Searching for the best lower bound from a fixed number of operators: one C=C bond and one C–H σ bond of acrylonitrile with its C1–C2 bond stretched to 2.80 Å

Acrylonitrile (C₃H₃N, SMILES C=CC#N, with its heavy atoms numbered from the left), with its C1–C2 bond stretched from 1.33 to 2.80 Å. Bond lengths in Å: C2–H7 1.08. We keep 6 electrons in 6 atom-centred combinations of RHF/cc-pVDZ orbitals, and freeze the other 22. They are 1 = sp(C2→H7), 2 = s(H7), 3 = sp(C1→C2), 4 = sp(C2→C1), 5 = p(C1), 6 = p(C2).

Let a_p and b_p remove an up and a down electron from orbital p, and E_pq = a_p†a_q + b_p†b_q. Then H = Σ h_pq E_pq + ½ Σ (pq|rs) (E_pq E_rs − δ_qr E_ps) is defined by these rounded integrals, with h_pq = h_qp and (pq|rs) = (qp|rs) = (rs|pq). Any others are set to zero. That can drop small repulsion integrals, apart from their mean field, which we add to h. With that and the rounding, this H is only a model of the active space. Energies are in millihartree.
h11 = −2575, h22 = −1931, h33 = −1734, h44 = −2334, h55 = −1545, h66 = −2210, h12 = −420, h14 = −100, h23 = −16, h24 = 12, h34 = −38, h56 = 21
(11|11) = 828, (11|22) = 508, (11|33) = 211, (11|44) = 548, (11|55) = 186, (11|66) = 572, (22|22) = 802, (22|33) = 166, (22|44) = 334, (22|55) = 151, (22|66) = 361, (33|33) = 593, (33|44) = 268, (33|55) = 486, (33|66) = 214, (44|44) = 617, (44|55) = 226, (44|66) = 498, (55|55) = 512, (55|66) = 192, (66|66) = 537
(12|12) = 14, (14|14) = 47, (16|16) = 69, (24|24) = 11, (26|26) = 5, (34|34) = 7, (35|35) = 34, (46|46) = 44, (56|56) = 3
(11|12) = 8, (11|13) = 5, (11|23) = −3, (11|24) = −3, (11|34) = −20, (11|56) = −20, (22|12) = 22, (22|13) = 5, (22|14) = −8, (22|23) = −6, (22|24) = −44, (22|34) = −6, (22|56) = −6, (33|12) = −2, (33|13) = −3, (33|14) = 10, (33|23) = 2, (33|24) = 11, (33|34) = −15, (33|56) = −15, (44|12) = −13, (44|13) = −2, (44|14) = 19, (44|24) = 29, (44|34) = −12, (44|56) = −13, (55|13) = −2, (55|14) = 6, (55|24) = 8, (55|34) = −14, (55|56) = −16, (66|12) = −6, (66|13) = 3, (66|24) = 12, (66|34) = −12, (66|56) = −14
(12|24) = −5, (13|14) = −5, (15|16) = −5, (15|46) = −2, (16|26) = 4, (16|35) = 2, (16|36) = 2, (16|46) = 24, (26|46) = 3, (34|56) = 3, (35|46) = 4

E₀ is the lowest energy of this finite-basis H for 6 electrons with total spin 0. ⟨H⟩ is linear in the moments γ_pq = ⟨E_pq⟩ and Γ(pq|rs) = ⟨E_pq E_rs⟩ − δ_qr γ_ps, the spin-free one- and two-electron reduced density matrices (RDMs). As H is real, we can take the state to be real, with γ_pq = γ_qp and Γ(pq|rs) = Γ(rs|pq) = Γ(qp|sr). Minimizing ⟨H⟩ over all values of the moments that meet a chosen set of necessary conditions is a semidefinite program, and gives a lower bound (the variational 2-RDM method, or bootstrap).

Our operators are the excitations E_pq, the triplet excitations M_pq = √6 b_p†a_q, the singlet pairs S_pq = b_q a_p + b_p a_q, the triplet pairs T_pq = √6 a_q a_p, the hole pairs S† and T†, and c_p = √2 a_p and c†. The square roots only clear fractions. Averaging a state over all directions of its spin leaves γ and Γ unchanged, so we always do so, for trial states too. Then γ and Γ determine the averages of our operators' products. Normal ordering gives
⟨E_pq†E_rs⟩ = δ_pr γ_qs + Γ(qp|rs)
⟨M_pq†M_rs⟩ = 3δ_pr γ_qs − Γ(qp|rs) − 2Γ(qs|rp)
⟨S_pq†S_rs⟩ = Γ(pr|qs) + Γ(ps|qr)
⟨T_pq†T_rs⟩ = Γ(pr|qs) − Γ(ps|qr)

The N-representability conditions that we impose are:
- Sum rules, two for the number of electrons and one for the total spin: Σ γ_pp = 6, Σ_r Γ(pq|rr) = 5γ_pq and Σ_r Γ(pr|rq) = −γ_pq.
- Box bounds: 0 ≤ γ_pp ≤ 2, 0 ≤ Γ(pp|qq) ≤ 4, and any other γ is within ±1 and Γ within ±2.
- ⟨A†A⟩ ≥ 0 for each single operator A above.
- The square O†O has ⟨O†O⟩ ≥ 0 for every real combination O of the operators in a chosen basis, so that their moment matrix ⟨A†B⟩ is positive semidefinite. It has a block for each type of operator, and the constant 1 counts as type E. Complete blocks give the P (S, T), Q (S†, T†) and G (E, M) conditions.

This H is small enough to diagonalize, so we do that first. To make a trial state, we take the main kets of the exact lowest state, and optimize and round their amplitudes. This trial state, which we don't normalize, gives an upper bound. In its kets, pq creates the singlet pair a_p†b_q† + a_q†b_p†, and pp creates a_p†b_p†.
ψ = 20|11 34 56⟩ + 20|12 34 56⟩ + 13|22 34 56⟩ + 9|11 44 56⟩ + 9|12 44 56⟩ + 7|11 33 56⟩ + 7|22 44 56⟩ + 6|11 35 46⟩ + 6|12 33 56⟩ + 6|12 35 46⟩ + 5|11 33 66⟩ + 5|11 34 66⟩ + 5|11 44 55⟩ + 5|12 33 66⟩ + 5|12 34 66⟩ + 5|12 44 55⟩ + 4|11 34 55⟩ + 4|22 33 56⟩ + 4|22 34 66⟩ + 4|22 35 46⟩ − 3|11 23 56⟩ + 3|12 34 55⟩ + 3|22 33 66⟩ + 3|22 44 55⟩ + 2|22 34 55⟩ − |11 24 56⟩ − |11 26 35⟩ + |11 44 66⟩ + |12 44 66⟩ + |13 22 56⟩ + |16 25 34⟩ − |23 44 56⟩
Its energy is U ≈ −8372.318, and its correlation energy, counted from the determinant of its most occupied natural orbitals, is 195. The orbitals hold 1.17, 0.83, 0.94, 1.05, 0.98 and 1.02 electrons, each rounded separately. By the gap we mean U minus the lower bound, and by a gain or loss a rise or fall of the lower bound. We also solve with complete blocks beforehand, and use that bound and E₀ to judge our progress and decide when to stop.

We start with these operators in the basis:
Complete blocks: S†, T†
The bound is then −9384.

We may add 15 operators, and want the smallest gap. We first choose them greedily. At each step we look for single operators or small groups that would rule out the current minimizer, and shortlist them, mainly by cheap estimates that use ψ. We try each candidate by solving again, and keep the one that raises the bound most per operator. Those that we show or work through are picked afterwards: the winner, and a sample that favours large gains and violations. Choices are made before rounding, and ties or very near ties are broken arbitrarily. Gains, losses and computed bounds follow from the rounded gaps, so a very small gain or loss shows as zero. Moments, matrix entries, weights and other diagnostics are each rounded from unrounded values, so they can disagree in the last digits, or show as zero when small. Numbers are computed in floating point unless they are called proved. Proved bounds are rounded outwards, and the windows between them come from the printed numbers, as do percentages. By the minimizer we mean the optimal moments, taken near their analytic centre if they aren't unique.

The dual solution is a certificate: it writes ⟨H⟩ as the bound plus nonnegative terms, such as weighted squares. A term's slack is its value in ψ, so the slacks add up to the gap and show where the bound, or ψ, falls short. In a tight certificate, an operator's square can therefore have a large weight only if the operator nearly annihilates ψ. A certificate's split into squares isn't unique, so squares that we quote in different places can come from different splits.

Step 1. The gap is 1012. We try 12 candidates, and show 8.
(a) The minimizer has Γ(12|33) = 0.46 (0.91 in ψ; coefficient −4 in ⟨H⟩) and Γ(22|33) = 1.37 (0.77 in ψ). For A = M31 and B = M32,
⟨A†A⟩ = 3γ11 − 2Γ(11|33) − Γ(13|31) = 0
⟨A†B⟩ = 3γ12 − 2Γ(12|33) − Γ(13|32) = 2.93, ⟨B†B⟩ = 3γ22 − 2Γ(22|33) − Γ(23|32) = 0.14
So O = A − B has ⟨O†O⟩ = −5.7, against 0.11 in ψ.
Adding M31 and M32 gains 102.
(b) The minimizer has Γ(12|22) = 0.96 (0.38 in ψ; coefficient 44 in ⟨H⟩), Γ(11|22) = 0, Γ(12|21) = 0 and Γ(22|22) = 0. For O = S12 − S22,
⟨O†O⟩ = [Γ(11|22) + Γ(12|21)] + 2Γ(22|22) − 4Γ(12|22) = 0.00 + 0.00 − 3.84 = −3.84, against 0.12 in ψ.
Adding S12 and S22 gains 110.
Gains from other candidates: E11 and E12 → 79; E21 and E22 → 102; M31, M32 and M42 → 120; M31 and M42 → 74; M51, M52 and M54 → 116; S11, S12 and S22 → 156.
We keep S12 and S22. The operator S12 − 1.2 S22 takes an electron from the antibonding combination of sp(C2→H7) and s(H7), φ1 − 1.2φ2 (where φ_p is orbital p), which holds only 0.02 electrons. So its square averages to only 0.043 in ψ, against 1.1 for S12 alone. The new certificate has S12 in the square of S22 − 0.62 S12, with weight 77.

In tables, O combines the new operators, and perhaps some already in the basis, so that its square has a negative average at the minimizer.

Step 2. The gap is 902. We try 17 candidates, and show 8.
The off-diagonal moments that lower the minimizer's energy most, relative to ψ, are γ14 = 0.77 (0.06 in ψ; coefficient −200 in ⟨H⟩), Γ(24|44) = −0.73 (0.00 in ψ; coefficient 58 in ⟨H⟩) and Γ(16|64) = −0.62 (−0.04 in ψ; coefficient 48 in ⟨H⟩).
The minimizer has Γ(12|24) = −0.71 (−0.08 in ψ; coefficient −10 in ⟨H⟩), Γ(22|24) = 0.105 (0.00 in ψ; coefficient −88 in ⟨H⟩), Γ(22|22) = 0.183 (0.26 in ψ), Γ(11|22) = 0.47, Γ(12|21) = 0.47, Γ(12|22) = 0.293, Γ(14|22) = 0.47, Γ(22|44) = 1.33 and Γ(24|42) = −0.54. For O = S22 − 0.7 S12 − 0.4 S24,
⟨O†O⟩ = 2Γ(22|22) + 0.49[Γ(11|22) + Γ(12|21)] + 0.16[Γ(22|44) + Γ(24|42)] − 2.8Γ(12|22) − 1.6Γ(22|24) + 0.56[Γ(12|24) + Γ(14|22)] = 0.366 + 0.461 + 0.126 − 0.820 − 0.168 − 0.134 = −0.169, against 0.077 in ψ.
Adding S24 gains 3.
Other candidates:
add | O | ⟨O†O⟩ | in ψ | gain
E11, E33, E55 | E11 − 0.7 E33 − 0.7 E55 | −2.8 | 0.51 | 222
M51, M52, M54 | M51 − M54 − 0.6 M52 | −10 | 1.4 | 85
S11, S14 | S11 − S14 | −3.0 | 1.7 | 132
S11, S14, S44 | S14 − 0.8 S44 − 0.7 S11 | −5.0 | 1.4 | 136
S34 | S22 − 0.9 S34 − 0.8 S12 | −2.1 | 1.2 | 8
S44 | S44 + 0.8 S22 | −1.0 | 0.82 | 13
S56 | S22 + 0.8 S56 − 0.7 S12 | −1.9 | 1.1 | 2
We keep E11, E33 and E55. To see why E55 and E11 go together, note that E55|11 34 56⟩ = 0.5 E11|11 34 56⟩. So this ket of ψ is annihilated by E55 − 0.5 E11. Its square averages to 0.33 in ψ, against 1.0 for E55 alone. The new certificate has E11 in the square of E11 − 0.88 E55 − 0.84 E33, with weight 96.

Step 3. The gap is 680. We try 31 candidates, and show 10.
Terms with most slack, taking at most one from each block: the square of T35† − 0.1 T15† − 0.08 T45† + 0.07 T25† + … with weight 94 has 204; the square of E11 − 0.88 E55 − 0.84 E33 with weight 96 has 72.
The minimizer has γ14 = 0.58 (0.06 in ψ; coefficient −200 in ⟨H⟩) and γ24 = −0.45 (−0.04 in ψ; coefficient 24 in ⟨H⟩). For A = M54, B = M51 and C = M52,
⟨A†A⟩ = 3γ44 − 2Γ(44|55) − Γ(45|54) = 0.08
⟨A†B⟩ = 3γ14 − 2Γ(14|55) − Γ(15|54) = 2.12, ⟨B†B⟩ = 3γ11 − 2Γ(11|55) − Γ(15|51) = 1.29
⟨A†C⟩ = 3γ24 − 2Γ(24|55) − Γ(25|54) = −2.16, ⟨B†C⟩ = 3γ12 − 2Γ(12|55) − Γ(15|52) = 1.67, ⟨C†C⟩ = 3γ22 − 2Γ(22|55) − Γ(25|52) = 1.25
So O = A − 0.8B + 0.8C has ⟨O†O⟩ = −7.3, against 1.0 in ψ.
Adding M51, M52 and M54 gains 28.
Other candidates:
add | O | ⟨O†O⟩ | in ψ | gain
1 | E33 + E55 − 1.4 | −1.5 | 0.47 | 310
E23 | E11 − 0.8 E33 − 0.8 E55 − 0.4 E23 | −0.11 | 0.74 | 1
E44 | E44 − 0.9 E55 − 0.6 E33 | −1.8 | 0.61 | 58
E66 | E33 − E66 + 0.7 E55 | −2.3 | 0.67 | 121
M11, M12 | M11 − M12 | −3.2 | 0.19 | 32
S11 | S22 − 0.7 S11 | −0.57 | 0.021 | 17
S44 | S22 + 0.9 S44 − 0.8 S12 | −1.3 | 0.41 | 9
S56 | S22 − 0.9 S12 − 0.9 S56 | −3.1 | 1.4 | 8
S66 | S22 − 0.8 S12 + 0.8 S66 | −1.7 | 0.14 | 12
We keep the constant.

Step 4. The gap is 370. We try 29 candidates, and show 8.
Off the diagonal, the energy is lowered most by γ14 = 0.57 (0.06 in ψ; coefficient −200 in ⟨H⟩), Γ(24|44) = −0.70 (0.00 in ψ; coefficient 58 in ⟨H⟩), Γ(22|24) = 0.30 (0.00 in ψ; coefficient −88 in ⟨H⟩) and Γ(16|64) = −0.47 (−0.04 in ψ; coefficient 48 in ⟨H⟩).
The minimizer has Γ(11|13) = −0.34 (0.02 in ψ; coefficient 10 in ⟨H⟩) and γ13 = −0.34 (0.02 in ψ; coefficient 0 in ⟨H⟩). For A = E11, B = E55 and C = E13,
⟨A†A⟩ = γ11 + Γ(11|11) = 1.44
⟨A†B⟩ = Γ(11|55) = 1.00, ⟨B†B⟩ = γ55 + Γ(55|55) = 1.00
⟨A†C⟩ = γ13 + Γ(11|13) = −0.68, ⟨B†C⟩ = Γ(13|55) = 0.28, ⟨C†C⟩ = γ33 + Γ(13|31) = 0.75
So O = A − B + 0.9C has ⟨O†O⟩ = −0.68, against 0.87 in ψ.
Adding E13 gains 22.
Other candidates:
add | O | ⟨O†O⟩ | in ψ | gain
E14 | E14 − 0.6 E11 | −0.61 | 1.0 | 24
E24 | E24 + 0.8 E11 − 0.8 E55 | −1.4 | 0.87 | 19
E32, E41, E44 | E41 − E44 + 0.9 E32 | −4.0 | 1.5 | 63
E41, E42, E44 | E41 − E42 − 0.9 E44 | −4.6 | 0.88 | 75
S34 | S22 − 0.9 S34 − 0.6 S12 | −2.1 | 1.2 | 7
S34, S44 | S44 + 0.9 S22 − 0.8 S34 | −4.0 | 0.56 | 19
S44 | S44 + 0.9 S22 | −1.4 | 0.91 | 13
We keep E41, E42 and E44.

Step 5. The gap is 294.6. We try 29 candidates.
Terms with most slack: the square of E33 + E55 − 0.26 E11 − 1.64 + … with weight 215 has 52; the square of S22† + 0.96 S11† − 0.73 S24† − 0.73 S34† + … with weight 12 has 42; the square of M42 with weight 17 has 20.
As a check, we then solve for each operator not yet in block E, with these gains: E12 → 14.8; E13 → 9.1; E14 → 5.5; E15 → 0.0; E16 → 0.0; E21 → 5.6; E22 → 25.4; E23 → 4.0; E24 → 1.6; E25 → 0.0; E26 → 0.0; E31 → 4.4; E32 → 6.9; E34 → 15.4; E35 → 0.0; E36 → 0.0; E43 → 8.6; E45 → 0.0; E46 → 0.0; E51 → 0.0; E52 → 0.0; E53 → 0.0; E54 → 0.0; E56 → 4.8; E61 → 0.0; E62 → 0.0; E63 → 0.0; E64 → 0.0; E65 → 6.6; E66 → 25.4.
The best of these is also the best of our candidates. We keep E22, which counts the electrons in s(H7). The new certificate has E22 in the square of E55 + 0.84 E33 − 0.7 E42 + 0.52 E22 − 1.94 + …, with weight 53, and its cross terms with E22 supply −39 of the coefficient −88 of Γ(22|24) in ⟨H⟩.

Steps 6 to 9, showing only what we keep:
step | gap | add | O | ⟨O†O⟩ | in ψ | gain
6 | 269.2 | E12 | E11 − 0.9 E12 | −0.61 | 0.13 | 27.5
7 | 241.7 | T12, T24 | T12 + 0.7 T24 | −1.4 | 0.47 | 50.2
8 | 191.5 | E34 | E33 − E34 | −0.44 | 0.80 | 19.2
9 | 172.3 | E43 | E55 − 0.9 E44 + 0.5 E43 | −0.18 | 0.27 | 21.1

With 15 operators added, the bound is −8523.5 and the gap is 151.2.

Later choices can make earlier ones redundant, so we next try swaps. We take out each of the added operators in turn, try up to 20 likely others in its place, and list the best of them. For up to seven rounds we make the best swap, unless it gains very little. After the first round, a table may show only the best swap and a random sample of the others.

Swap 1. The gap is 151.2.
Slack in each block or other part of the certificate, leaving out any that rounds to zero: single operators 11, E 21, S† 88, T 3, T† 28.
Terms with most slack: the square of S11† + 0.61 S44† + 0.58 S14† − 0.41 S56† + … with weight 18 has 27; the square of T25† + 0.69 T35† + 0.68 T26† − 0.47 T15† + … with weight 4.1 has 14; the square of E33 + 0.99 E55 + 0.36 E22 − 2.5 + … with weight 245 has 12.
take out | gap without it | put in | gap then
1 | 334 | E66 | 151.2
E11 | 158.8 | T23 | 140.1
E12 | 193.2 | T13 | 169.6
E22 | 220.8 | E66 | 151.2
E33 | 640 | E66 | 151.2
E34 | 186.8 | E56 | 171.3
E41 | 178.0 | E21 | 154.6
E42 | 169.2 | T13 | 147.2
E43 | 172.3 | T23 | 156.2
E44 | 165.6 | E13 | 142.3
E55 | 672 | E66 | 151.2
S12 | 192.0 | E21 | 142.6
S22 | 192.0 | E21 | 142.6
T12 | 192.0 | E13 | 172.4
T24 | 192.0 | T14 | 163.3
Without E11, the minimizer has Γ(12|23) = 0.65 (−0.06 in ψ; coefficient 0 in ⟨H⟩), Γ(13|22) = −0.60 (0.02 in ψ; coefficient 10 in ⟨H⟩), Γ(11|22) = 0.61, Γ(12|21) = 0.56, Γ(22|33) = 0.92 and Γ(23|32) = −0.43. For O = T12 − 0.6 T23,
⟨O†O⟩ = [Γ(11|22) − Γ(12|21)] + 0.36[Γ(22|33) − Γ(23|32)] − 1.2[Γ(12|23) − Γ(13|22)] = 0.05 + 0.49 − 1.50 = −0.96, against 0.53 in ψ.
We swap E11 for T23.

Swap 2. The gap is 140.1.
take out | gap without it | put in | gap then
E34 | 180.1 | E56 | 162.3
E42 | 155.8 | E21 | 136.1
E55 | 699 | E66 | 655
S12 | 221.9 | E21 | 126.9
T12 | 196.0 | E56 | 179.4
T23 | 158.8 | E56 | 141.5
Without S12, the minimizer has Γ(12|22) = 0.83 (0.38 in ψ; coefficient 44 in ⟨H⟩), Γ(12|21) = 0.17 (0.55 in ψ; coefficient 14 in ⟨H⟩), Γ(22|22) = 0 (0.26 in ψ), γ11 = 1.03, γ12 = 0.96 and γ22 = 0.95. For O = E22 − 0.9 E21,
⟨O†O⟩ = [γ22 + Γ(22|22)] + 0.81[γ11 + Γ(12|21)] − 1.8[γ12 + Γ(12|22)] = 0.95 + 0.97 − 3.22 = −1.30, against 0.07 in ψ.
We swap S12 for E21.

Swap 3. The gap is 126.9.
take out | gap without it | put in | gap then
E21 | 221.9 | S12 | 140.1
E22 | 271.9 | E11 | 222.4
E33 | 659 | E66 | 596
E34 | 167.5 | E56 | 152.0
E43 | 155.5 | E56 | 142.4
S22 | 126.9 | E56 | 109.5
Without S22, the minimizer has γ56 = 0.88 (0.45 in ψ; coefficient 42 in ⟨H⟩) and Γ(55|56) = 0.46 (0.19 in ψ; coefficient −32 in ⟨H⟩). For A = E55, B = E56 and C = E22,
⟨A†A⟩ = γ55 + Γ(55|55) = 0.90
⟨A†B⟩ = γ56 + Γ(55|56) = 1.34, ⟨B†B⟩ = γ66 + Γ(56|65) = 1.60
⟨A†C⟩ = Γ(22|55) = 0.78, ⟨B†C⟩ = Γ(22|56) = 0.51, ⟨C†C⟩ = γ22 + Γ(22|22) = 1.15
So O = A − 0.6B − 0.3C has ⟨O†O⟩ = −0.31, against 0.66 in ψ.
We swap S22 for E56.

Swap 4. The gap is 109.5.
Slack by part: box bounds 1, single operators 6, E 16, S† 63, T 1, T† 23.
Off the diagonal, the energy is lowered most by Γ(16|61) = −0.94 (−0.63 in ψ; coefficient 69 in ⟨H⟩), Γ(11|56) = 0.93 (0.54 in ψ; coefficient −40 in ⟨H⟩), Γ(16|16) = −0.16 (0.00 in ψ; coefficient 69 in ⟨H⟩) and Γ(44|56) = 0.89 (0.48 in ψ; coefficient −26 in ⟨H⟩).
take out | gap without it | put in | gap then
1 | 606 | E11 | 251.0
E12 | 147.9 | T14 | 129.0
E21 | 194.6 | E11 | 148.7
E22 | 262.9 | E11 | 212.4
E33 | 637 | E66 | 570
E34 | 152.0 | E65 | 132.0
E41 | 131.7 | E14 | 116.0
E42 | 121.5 | E32 | 111.0
E43 | 142.4 | E65 | 121.3
E44 | 138.6 | E66 | 113.4
E55 | 664 | E66 | 578
E56 | 126.9 | E32 | 117.1
T12 | 173.1 | E13 | 151.5
T23 | 127.6 | T13 | 109.4
T24 | 148.4 | T14 | 122.6
These swaps would gain very little, if anything, so we stop.

A greedy search favours the blocks that it has already opened. So for each block that lacks more than 6 operators at the start, we also try filling it first, and using the others only once it stops gaining. In both stages we undo any last steps that gain little per operator. These are the operators picked, with the gap after each:
Block E first: E21 and E22 → 910; E11, E33 and E55 → 554; the constant → 340; E42 → 303; E34 → 263.2; E13 → 230.5; E43 → 202.6; E14 → 187.4; E41 → 170.2; E12 → 151.3; E44 → 136.5; E56 → 114.7.
Block M first: M31 and M32 → 910; M51 and M52 → 781; M42 → 756; M54 → 737; M34 → 709; M41 → 692; M12 → 672; M21 → 648; M62 → 634; M22 → 624; M23 and M24 → 602.
Block S first: S12 and S22 → 902; S11 and S14 → 770; S33 and S34 → 736; S66 → 727; S24 → 714; S44 → 697; S16 and S26 → 668; S23 → 657; S25 → 647; T35 and T45 → 607.
Block T first: T35 and T45 → 921; T26 → 907; T16, T25 and T46 → 868; T14 and T24 → 813; T12 → 796; S12 and S22 → 685; E11, E33, E55 and E66 → 414.
We also try a beam search, with a tighter shortlist. It extends each basis by only its most promising candidates, and keeps the best four such bases of each size, counting those with equal gaps as one. It picks these, with the gap after each: E21 and E22 → 910; E11, E33 and E55 → 554; the constant → 340; E42 → 303; E34 → 263.2; E43 → 234.6; E14 → 206.7; E23 → 187.2; E12 → 171.8; E44 → 152.9; E56 → 132.3; E41 → 114.6.

We can also work downwards, by completing blocks and then repeatedly dropping the new operators that the certificate needs least, until few enough are left:
blocks completed | new operators | gap with them all | left after pruning | gap
E | 37 | 30.8 | 1, E11, E21, E22, E31, E32, E34, E41, E42, E43, E44, E52, E61, E62, E66 | 147.7
all | 121 | 17.34 | 1, E11, E22, E34, E41, E42, E43, E44, E61, E62, E66, M21, M22, S12, S22 | 173.5
We also try completing block M or block S, but even that doesn't beat the greedy choice, so we don't prune them.

The best choice that we kept is the constant, E12, E21, E22, E33, E34, E41, E42, E43, E44, E55, E56, T12, T23 and T24, with a gap of 109.5 against the greedy 151.2. It has 12 operators in common with the greedy choice.

Completing every block, which gives all of P, Q and G, would leave a gap of 17.34. Adding the T1 and T2 conditions as well, ⟨O†O + OO†⟩ ≥ 0 for every cubic O, would leave 8.04.

The sum-of-squares certificate for the conditions that we chose, rounded to rational numbers and verified in exact arithmetic, proves E₀ ≥ −8481.9. These are some of its main squares:
weight | operator | slack
298 | E33 + 0.84 E55 − 0.2 E34 − 2.12 + … | 8
229 | E22 + 0.4 E12 − 0.35 E21 − 0.87 + … | 2
104 | S11† + 0.55 S12† + 0.17 S66† + 0.12 S22† + … | 9
51 | S22† + 0.87 S12† − 0.07 S24† + 0.06 S44† + … | 2
39 | T16† + 0.95 T26† + 0.14 T36† + 0.04 T46† + … | 3
29 | T24† + 0.95 T14† − 0.28 T12† + 0.16 T34† + … | 2
The operator E22 − 0.8 E21 takes an electron from the antibonding combination of s(H7) and sp(C2→H7), φ2 − 0.8φ1, which holds only 0.03 electrons. So its square averages to only 0.045 in ψ, against 1.1 for E22 alone.
The operator S11† + 0.8 S12† puts an electron into the bonding combination of sp(C2→H7) and s(H7), φ1 + 0.8φ2, which already holds 1.98 electrons. So its square averages to only 0.022 in ψ, against 0.52 for S11† alone.
The operator S22† + 1.2 S12† puts an electron into the bonding combination of s(H7) and sp(C2→H7), φ2 + 1.2φ1, which already holds 1.98 electrons. So its square averages to only 0.035 in ψ, against 1.2 for S22† alone.

With the trial state, we have proved −8481.9 ≤ E₀ ≤ −8372.3, a window of 109.6, or 56% of ψ's correlation energy. Our earlier diagonalization gave E₀ ≈ −8378.0, so the lower bound is off by 103.9 and the upper by 5.7.